# Decoupling the two spins with squares of Cholesky vectors: one C–S π bond and one lone pair of the molecule C=CC(O)=S with its H6–C1–C2–C3 dihedral at 0°

The molecule C₃H₄OS (SMILES C=CC(O)=S, with its heavy atoms numbered from the left), with its H6–C1–C2–C3 dihedral at 0°. Bond lengths in Å: C3–S 1.64. We keep 4 electrons in 3 localized RHF/6-31G* orbitals, and freeze the other 42. Filled in the mean field: 1 = π(C3–S), 2 = p(S). Empty: 3 = π*(C3–S). The exchange integrals (pq|pq) listed below are rounded up, to keep the repulsion positive.

H = Σ h_pq E_pq + ½ Σ (pq|rs) (E_pq E_rs − δ_qr E_ps), where E_pq = a†_p↑ a_q↑ + a†_p↓ a_q↓. It is defined by these rounded integrals, in units of 5 millihartree, with h_pq = h_qp and (pq|rs) = (qp|rs) = (rs|pq). Any others are zero.
h11 = −306, h22 = −310, h33 = −209, h13 = 27
(11|11) = 82, (11|22) = 76, (11|33) = 71, (22|22) = 91, (22|33) = 60, (33|33) = 95
(12|12) = 5, (13|13) = 17, (23|23) = 2
(11|13) = −6, (22|13) = −11, (33|13) = 16
(12|23) = −2

Proved bounds are rounded outwards, and the gaps between them come from the printed numbers. Means, estimates and other approximate numbers below are rounded one at a time, so a list of them can miss its exact total in the last digit, and one that shows as zero may just be small. The bounds and gains that are used to compare choices come from unrounded coefficients, so a proof with rounded ones can differ from them. Choices that are combined are tuned again together, so their gains do not simply add.

The aim is to bound the lowest energy E of 4 electrons from below. Every level has a state with two electrons of each spin. One spin then has 3 states, against 9 for both together. So the plan is to pay for the repulsion between opposite spins with squares, and to solve what is left for each spin exactly.

## A trial state

H is small enough to diagonalize numerically, so we use the ground state and its energy to choose a short trial state, allowing up to seven configurations and 26 determinants in all. For an upper bound, mix these configurations, where |220⟩ means a†_1↑ a†_1↓ a†_2↑ a†_2↓ acting on the vacuum, and so on:
φ1 = |220⟩
φ2 = |022⟩
The determinant |220⟩ has the energy −2·306 − 2·310 + 82 + 91 + 4·76 − 2·5 = −765. By the Slater–Condon rules, the lower triangle of ⟨φi|H + 765|φj⟩ is
φ1: 0
φ2: 17, 149
Take ψ = 10 φ1 − φ2. Then ⟨ψ|H + 765|ψ⟩ = −191 and ⟨ψ|ψ⟩ = 101, so E ≤ −765 − 191/101 ≤ −766.89.

## The repulsion between the spins

For one spin, let δn1 be the occupation of orbital 1 less its value in φ1, let T12 = a†_1 a_2 + a†_2 a_1, and so on, and let X_pq be δn_p for p = q and T_pq for p < q. Then
H = −325 + H↑ + H↓ + C, with C = Σ (pq|rs) X_pq↑ X_rs↓.
Here H↑ has all the terms that act only on up electrons, along with the mean field of the down electrons in φ1, and likewise H↓. Eliminate δn3, since the δn add up to zero, and factorize C by Cholesky's method, each time taking the largest remaining diagonal element among the T that excite φ1. With the vectors rounded, and their weights lowered to keep the rest positive,
C = 16.9 L1↑ L1↓ + 1.9 L2↑ L2↓ + C′
L1 = T13 − 1.29 δn1 − 1.59 δn2
L2 = T23 − T12
Exact elimination shows that the matrix of C′ is positive too, so C′ is a sum of more such terms.

## The plain squares

The square (L↑ + L↓)² shows that L↑ L↓ ≥ −½ L↑² − ½ L↓². Using this for every term cancels the repulsion within each spin too, and leaves each spin the one-electron operator
F = −229.5 − 42 δn1 − 25 δn2 − 4 δn3 − 11 T13
Its lowest eigenvalue, rounded down and checked in exact arithmetic, gives Onsager's bound, E ≥ −325 − 2·232.46 = −789.92, which is about 23.03 below the upper bound. In φ1, each T_ia from a filled to an empty orbital has ⟨T_ia²⟩ = 1, so these squares have the mean Σ (ia|ia) = 17 + 2 = 19.

## Squares that nearly vanish

Let A be the anti-Hermitian partner of L, with a†_i a_a − a†_a a_i in place of each such T_ia, and no other terms. Then L + A annihilates φ1. For any w > 0 and any y,
w |L↑ + y A↑ + L↓/4w|² = ½ L↑ L↓ + w |L↑ + y A↑|² + L↓²/16w,
where |B|² = B†B, and the same square with the spins exchanged pays for the other half. The plain square has w = ¼ and y = 0. With y near 1, a larger w lowers φ1 less, but lowers the state that L excites more. Suppose that L has the weight K, and that the state excited by its first T lies Δ above φ1 in F. If nothing else mattered, the best values would be w = √(Δ² + K²)/4K and y = Δ/√(Δ² + K²), and would raise the bound by K + Δ − √(Δ² + K²).

That estimate takes each vector alone, and ignores all other states and terms. The last column is what each really adds to those above it, with every w and y tuned (computed, not proved).

| vector | K | Δ | estimated w | estimated gain | computed gain |
| --- | --- | --- | --- | --- | --- |
| L1 | 16.9 | 38 | 0.6 | 13.31 | 15.68 |
| L2 | 1.9 | 21 | 2.8 | 1.81 | 2.83 |

Treat L1 and L2, and keep the plain squares for the rest. Each spin is then left with the matrix F − Σ K (w |L + y A|² + L²/16w − ½ L²). Rounding can spoil the best w and y, so for a proof we tune them three times, with different safety margins, and keep the best rounded set.
Tuning gives (w, y) = (0.42, 1.17) for L1 and (w, y) = (1.03, 1.35) for L2. With one spin's occupations written in a row, the diagonal elements of its matrix are then about
110: −223.2, 101: −222.5, 011: −222.0
Its lowest eigenvector has a weight of about 0.95 on the mean field, and its lowest eigenvalue is at least −223.24. So E ≥ −325 − 2·223.24 = −771.48.

The lower bound is at most 4.59 below the upper bound. Evaluating each nonnegative part in ψ shows where that slack lies.

| part | slack |
| --- | --- |
| the squares for L1 | 3.35 |
| the squares for L2 | 0.74 |
| the plain squares for the rest of C | 0.35 |
| each spin's matrix, above its lowest eigenvalue | 0.15 |

## Recentring

Each spin can now move away from the mean field without paying for the repulsion between the two spins' displacements. To make it pay, measure each X from a new centre x. Then
C = Σ (pq|rs) [(X↑ − x)_pq (X↓ − x)_rs + x_pq (X↑ + X↓ − x)_rs].
Treat the first term as before, with the same A, and give each spin its own linear term and half of the constant. The best centres are the means of the X in the lowest state, or mixture of states, that results.

In the present eigenvector, the largest means are about −0.05 for δn1, 0.05 for δn3 and 0.43 for T13. A numerical search leads to the centres −0.04 for δn1, 0.04 for δn3 and 0.01 for T13.
Tuning gives (w, y) = (0.54, 0.94) for L1 and (w, y) = (1.21, 1.03) for L2. With one spin's occupations written in a row, the diagonal elements of its matrix are then about
110: −222.3, 101: −221.1, 011: −221.6
Its lowest eigenvector has a weight of about 1.00 on the mean field, and its lowest eigenvalue is at least −222.28. So E ≥ −325 − 2·222.28 = −769.56.

The lower bound is at most 2.67 below the upper bound. Evaluating each nonnegative part in ψ shows where that slack lies.

| part | slack |
| --- | --- |
| the squares for L1 | 2.04 |
| the squares for L2 | 0.25 |
| the plain squares for the rest of C | 0.36 |
| each spin's matrix, above its lowest eigenvalue | 0.02 |

## Result

So −769.56 ≤ E ≤ −766.89 is proved for this Hamiltonian. The window is 2.67 wide (about 13 millihartree), against the 1.89 by which the upper bound lies below the mean-field determinant. Diagonalizing in floating point gives E ≈ −767.00, which isn't part of the proof.

# The same method for two C–N π bonds and one lone pair of cyanamide

Cyanamide (CH₂N₂, SMILES NC#N, with its heavy atoms numbered from the left). Its heavy atoms lie in the xy plane. Bond lengths in Å: C–N3 1.15. We keep 6 electrons in 5 localized RHF/6-31G orbitals, and freeze the other 16. Filled in the mean field: 1 = sp(N3), 2 = π(C–N3), 3 = πz(C–N3). Empty: 4 = πz*(C–N3), 5 = π*(C–N3). The exchange integrals (pq|pq) listed below are rounded up, to keep the repulsion positive.

H = Σ h_pq E_pq + ½ Σ (pq|rs) (E_pq E_rs − δ_qr E_ps), where E_pq = a†_p↑ a_q↑ + a†_p↓ a_q↓. It is defined by these rounded integrals, in units of 5 millihartree, with h_pq = h_qp and (pq|rs) = (qp|rs) = (rs|pq). Any others are zero.
h11 = −646, h22 = −586, h33 = −571, h44 = −504, h55 = −473, h25 = 75, h34 = 80
(11|11) = 152, (11|22) = 101, (11|33) = 94, (11|44) = 102, (11|55) = 93, (22|22) = 107, (22|33) = 97, (22|44) = 99, (22|55) = 103, (33|33) = 104, (33|44) = 106, (33|55) = 95, (44|44) = 113, (44|55) = 101, (55|55) = 107
(12|12) = 10, (13|13) = 9, (14|14) = 13, (15|15) = 10, (23|23) = 5, (24|24) = 4, (25|25) = 30, (34|34) = 32, (35|35) = 3, (45|45) = 5
(11|25) = −33, (11|34) = −34, (22|25) = −10, (22|34) = −9, (33|25) = −4, (33|34) = −5, (44|25) = −5, (44|34) = −6
(12|15) = −9, (13|14) = −9, (23|24) = −1, (23|45) = 4, (24|35) = 3, (25|34) = 25

The aim is to bound the lowest energy E of 6 electrons from below. Every level has a state with three electrons of each spin. One spin then has 10 states, against 100 for both together.

## A trial state

H is small enough to diagonalize numerically, so we use the ground state and its energy to choose a short trial state, allowing up to seven configurations and 26 determinants in all. For an upper bound, mix these configurations, where |2↑↓↑↓⟩ means a†_1↑ a†_1↓ a†_2↑ a†_3↓ a†_4↑ a†_5↓ acting on the vacuum, and so on:
φ1 = |22200⟩
φ2 = |2↑↑↓↓⟩ − 2|2↑↓↑↓⟩ + |2↑↓↓↑⟩ + |2↓↑↑↓⟩ − 2|2↓↑↓↑⟩ + |2↓↓↑↑⟩
φ3 = |22020⟩
φ4 = |20202⟩
φ5 = |20022⟩
φ6 = |02220⟩
φ7 = |02202⟩
The determinant |22200⟩ has the energy −2·646 − 2·586 − 2·571 + 152 + 107 + 104 + 4·101 + 4·94 + 4·97 − 2·10 − 2·9 − 2·5 = −2123. By the Slater–Condon rules, the lower triangle of ⟨φi|H + 2123|φj⟩ is
φ1: 0
φ2: 150, 2604
φ3: 32, 126, 177
φ4: 30, 126, 0, 190
φ5: 0, 150, 30, 32, 377
φ6: 13, 0, 9, 0, 0, 251
φ7: 10, 0, 0, 10, 0, 5, 285
Take ψ = 200 φ1 − 9 φ2 − 28 φ3 − 25 φ4 + 8 φ5 − 9 φ6 − 6 φ7. Then ⟨ψ|H + 2123|ψ⟩ = −665599 and ⟨ψ|ψ⟩ = 42562, so E ≤ −2123 − 665599/42562 ≤ −2138.63.

## The repulsion between the spins

For one spin, let δn1 be the occupation of orbital 1 less its value in φ1, let T12 = a†_1 a_2 + a†_2 a_1, and so on, and let X_pq be δn_p for p = q and T_pq for p < q. Then
H = −947 + H↑ + H↓ + C, with C = Σ (pq|rs) X_pq↑ X_rs↓.
Eliminate δn5, since the δn add up to zero, and factorize C by Cholesky's method, each time taking the largest remaining diagonal element among the T that excite φ1. With the vectors rounded, and their weights lowered to keep the rest positive,
C = 31.8 L1↑ L1↓ + 12.9 L2↑ L2↓ + 10.5 L3↑ L3↓ + 9.9 L4↑ L4↓ + 3.9 L5↑ L5↓ + 0.8 L6↑ L6↓ + C′
L1 = T34 − 1.06 δn1 − 0.28 δn2 − 0.16 δn3 − 0.19 δn4 + 0.78 T25
L2 = T14 − 0.69 T13
L3 = T25 − 0.63 δn1 − 0.29 δn2 − 0.03 δn4 + 0.02 T34
L4 = T15 − 0.9 T12
L5 = T24 − 0.25 T23 + 0.75 T35
L6 = T35 + 0.91 T23 + 0.09 T24
Exact elimination shows that the matrix of C′ is positive too, so C′ is a sum of more such terms.

## The plain squares

The square (L↑ + L↓)² shows that L↑ L↓ ≥ −½ L↑² − ½ L↓². Using this for every term cancels the repulsion within each spin too, and leaves each spin the one-electron operator
F = −634 − 49 δn1 − 54 δn2 − 57.5 δn3 + 26.5 δn4 + 31.5 δn5 − 9.5 T25 − 5.5 T34
Its lowest eigenvalue, rounded down and checked in exact arithmetic, gives Onsager's bound, E ≥ −947 − 2·635.41 = −2217.82, which is about 79.19 below the upper bound. In φ1, each T_ia from a filled to an empty orbital has ⟨T_ia²⟩ = 1, so these squares have the mean Σ (ia|ia) = 13 + 10 + 4 + 30 + 32 + 3 = 92.

## Squares that nearly vanish

The last column is what each really adds to those above it, with every w and y tuned (computed, not proved).

| vector | K | Δ | estimated w | estimated gain | computed gain |
| --- | --- | --- | --- | --- | --- |
| L1 | 31.8 | 84 | 0.7 | 25.98 | 31.45 |
| L2 | 12.9 | 75.5 | 1.5 | 11.81 | 13.64 |
| L3 | 10.5 | 85.5 | 2.1 | 9.86 | 6.46 |
| L4 | 9.9 | 80.5 | 2.0 | 9.29 | 10.86 |
| L5 | 3.9 | 80.5 | 5.2 | 3.81 | 5.58 |
| L6 | 0.8 | 89 | 27.8 | 0.80 | 0.43 |

Treat L1, L2, L3, L4, L5 and L6, and keep the plain squares for the rest.
Tuning gives (w, y) = (0.48, 0.76) for L1, (w, y) = (0.75, 1.05) for L2, (w, y) = (0.49, 0.91) for L3, (w, y) = (0.82, 1.1) for L4, (w, y) = (0.92, 1.19) for L5 and (w, y) = (1.36, 0.84) for L6. With one spin's occupations written in a row, the lowest diagonal elements of its matrix are then about
11100: −600.4, 11010: −573.7, 01110: −590.4, 10101: −573.0, 01101: −582.3, 10011: −569.6, 01011: −592.0, 00111: −600.3
Its lowest eigenvector has a weight of about 0.95 on the mean field, and its lowest eigenvalue is at least −601.23. So E ≥ −947 − 2·601.23 = −2149.46.

The lower bound is at most 10.83 below the upper bound.

| part | slack |
| --- | --- |
| the squares for L1 | 1.32 |
| the squares for L2 | 1.61 |
| the squares for L3 | 1.32 |
| the squares for L4 | 1.62 |
| the squares for L5 | 0.60 |
| the squares for L6 | 0.26 |
| the plain squares for the rest of C | 1.61 |
| each spin's matrix, above its lowest eigenvalue | 2.48 |
| rounding of the total and of the rows above | 0.01 |

## Recentring

Each spin can now move away from the mean field without paying for the repulsion between the two spins' displacements. To make it pay, measure each X from a new centre x.

In the present eigenvector, the largest means are about −0.03 for δn2, 0.29 for T25 and 0.25 for T34. A numerical search leads to the centres −0.02 for δn1, −0.05 for δn2, −0.03 for δn3, 0.05 for δn4, 0.05 for δn5, 0.02 for T25 and −0.02 for T34.
Tuning gives (w, y) = (0.54, 0.75) for L1, (w, y) = (0.79, 0.96) for L2, (w, y) = (0.55, 0.9) for L3, (w, y) = (0.84, 0.97) for L4, (w, y) = (1.06, 1.19) for L5 and (w, y) = (0.8, 1) for L6. With one spin's occupations written in a row, the lowest diagonal elements of its matrix are then about
11100: −599.8, 11010: −577.5, 01110: −586.6, 10101: −576.0, 01101: −577.0, 10011: −580.6, 01011: −589.4, 00111: −599.6
Its lowest eigenvector has a weight of about 0.98 on the mean field, and its lowest eigenvalue is at least −600.02. So E ≥ −947 − 2·600.02 = −2147.04.

The lower bound is at most 8.41 below the upper bound.

| part | slack |
| --- | --- |
| the squares for L1 | 1.11 |
| the squares for L2 | 1.50 |
| the squares for L3 | 1.20 |
| the squares for L4 | 1.44 |
| the squares for L5 | 0.53 |
| the squares for L6 | 0.20 |
| the plain squares for the rest of C | 1.60 |
| each spin's matrix, above its lowest eigenvalue | 0.81 |
| rounding of the total and of the rows above | 0.02 |

## Result

So −2147.04 ≤ E ≤ −2138.63 is proved for this Hamiltonian. The window is 8.41 wide (about 42 millihartree), against the 15.63 by which the upper bound lies below the mean-field determinant. Diagonalizing in floating point gives E ≈ −2139.11, which isn't part of the proof.